Frustrating spins 1 on a heptagonal bipyramid

All 9 sites have spin s = 1. H = Σ J Sᵢ·Sⱼ over 21 bonds:
J = 3 on 3–4, 4–5, 4–8, 4–9, 5–6, 6–7, 6–8, 6–9
J = −1 on 1–8, 2–9, 3–8, 3–9, 7–8, 7–9
J = x on 1–2, 1–7, 1–9, 2–3, 2–8, 5–8, 5–9
As x rises from 0, bound the first point x* at which the ground state's total spin changes.

Bounds are rounded outwards (lower ones down, upper ones up), and the intercepts and slopes of the states' lines are rounded up. Percentages come from the printed bounds.

Write H = A + xB. For x ≤ 0, Lieb–Mattis applies to the sublattices {1,2,3,5,7,8,9} and {4,6}, of spins 7×1 = 7 and 2×1 = 2, so S = 5. Let E be the lowest energy with S = 5, and F that of the other 9 sectors. Certified diagonalization (0.7 s) gives, at x = 0:
S | multiplets | energy ≥ | slope ⟨B⟩ ≤
1 | 603 | −31.531 | −2.098
2 | 750 | −32.730 | −1.793
3 | 672 | −33.802 | −0.298
4 | 468 | −34.638 | 2.648
5 | 258 | −35.425 | 6.694
6 | 111 | −25.712 | 6.639
7 | 36 | −13.655 | 6.699
8 | 8 | 0.882 | 6.829
The 2 sectors left out have energy ≥ −27.134.

Split B into solvable pieces, with S(…) summing spins:
  0.5 S₁·S(2,7,9) ≥ −0.5×1×(3 + 1) = −2; likewise S₂·S(1,3,8)
  0.5 S₁·S(7,9) ≥ −0.5×1×(2 + 1) = −1.5; likewise S₂·S(3,8)
  S₅·S(8,9) ≥ −1×(2 + 1) = −3
Pairs in several pieces get their full J: 2×0.5 = 1 on 1–2, 1–7, 1–9 (and pairs equivalent by symmetry). So B ≥ −2×2 − 2×1.5 − 3 = −10. By Weyl, F ≥ −34.638 − 10x while E's state at x = 0 gives E ≤ −35.424 + 6.694x, so x* ≥ 0.786/16.694 ≥ 0.0470.

E and F are concave, so they lie above their chords and below their states' lines ⟨A⟩ + x⟨B⟩. The spin holds while one of E's lines is under F's chords, and has changed once one of F's lines is under E's chords. A coarse scan first finds the spin changed at x = 0.5, so start there.
x = 0.5: E ≥ −32.099 with line −35.4 + 6.605x, and F ≥ −34.051 (S = 3) with line −33.723 − 0.654x.
  −35.424 + 6.694x minus F's chord is −0.786 at 0 and 1.974 at 0.5, so x* ≥ 0.5×0.786/2.76 ≥ 0.142.
  S = 4's line from x = 0, −34.637 + 2.648x, minus E's chord is 0.788 at 0 and −1.214 at 0.5, so x* ≤ 0.5×0.788/2.002 ≤ 0.197.
x = 0.17: E ≥ −34.29 with line −35.422 + 6.668x, and F ≥ −34.197 (S = 4) with line −34.628 + 2.544x.
  [0, 0.17] is safe: at worst, at 0.17, −34.288 < −34.197.
  −35.422 + 6.668x minus F's chord is −0.09144 at 0.17 and 1.963 at 0.5, so x* ≥ 0.17 + 0.33×0.09144/2.05444 ≥ 0.1846.
  −34.628 + 2.544x minus E's chord is 0.09448 at 0.17 and −1.257 at 0.5, so x* ≤ 0.17 + 0.33×0.09448/1.35148 ≤ 0.1931.
x = 0.195: E ≥ −34.1225 with line −35.4218 + 6.6633x, and F ≥ −34.133 (S = 4) with line −34.6264 + 2.5307x.
  −35.4218 + 6.6633x minus F's chord is −0.092039 at 0.17 and 0.0105435 at 0.195, so x* ≥ 0.17 + 0.025×0.092039/0.1025825 ≥ 0.1924.
  −34.6264 + 2.5307x minus E's chord is 0.093819 at 0.17 and −0.0104135 at 0.195, so x* ≤ 0.17 + 0.025×0.093819/0.1042325 ≤ 0.1926.

So 0.1924 ≤ x* ≤ 0.1926. The width is 0.10% of the lower end, and Weyl's bound reached 24% of that end. To first order in x, S = 4 would cross at (−34.638 + 35.425)/(6.694 − 2.648) ≈ 0.195. Classical spins start to cant near 0.205. Further diagonalization finds a ground state with S = 4 at x = 0.193; S = 3 at x = 0.5; S = 2 at x = 1, 1.5 and 2; S = 0 at x = 3 and 5; S = 1 at x = 10.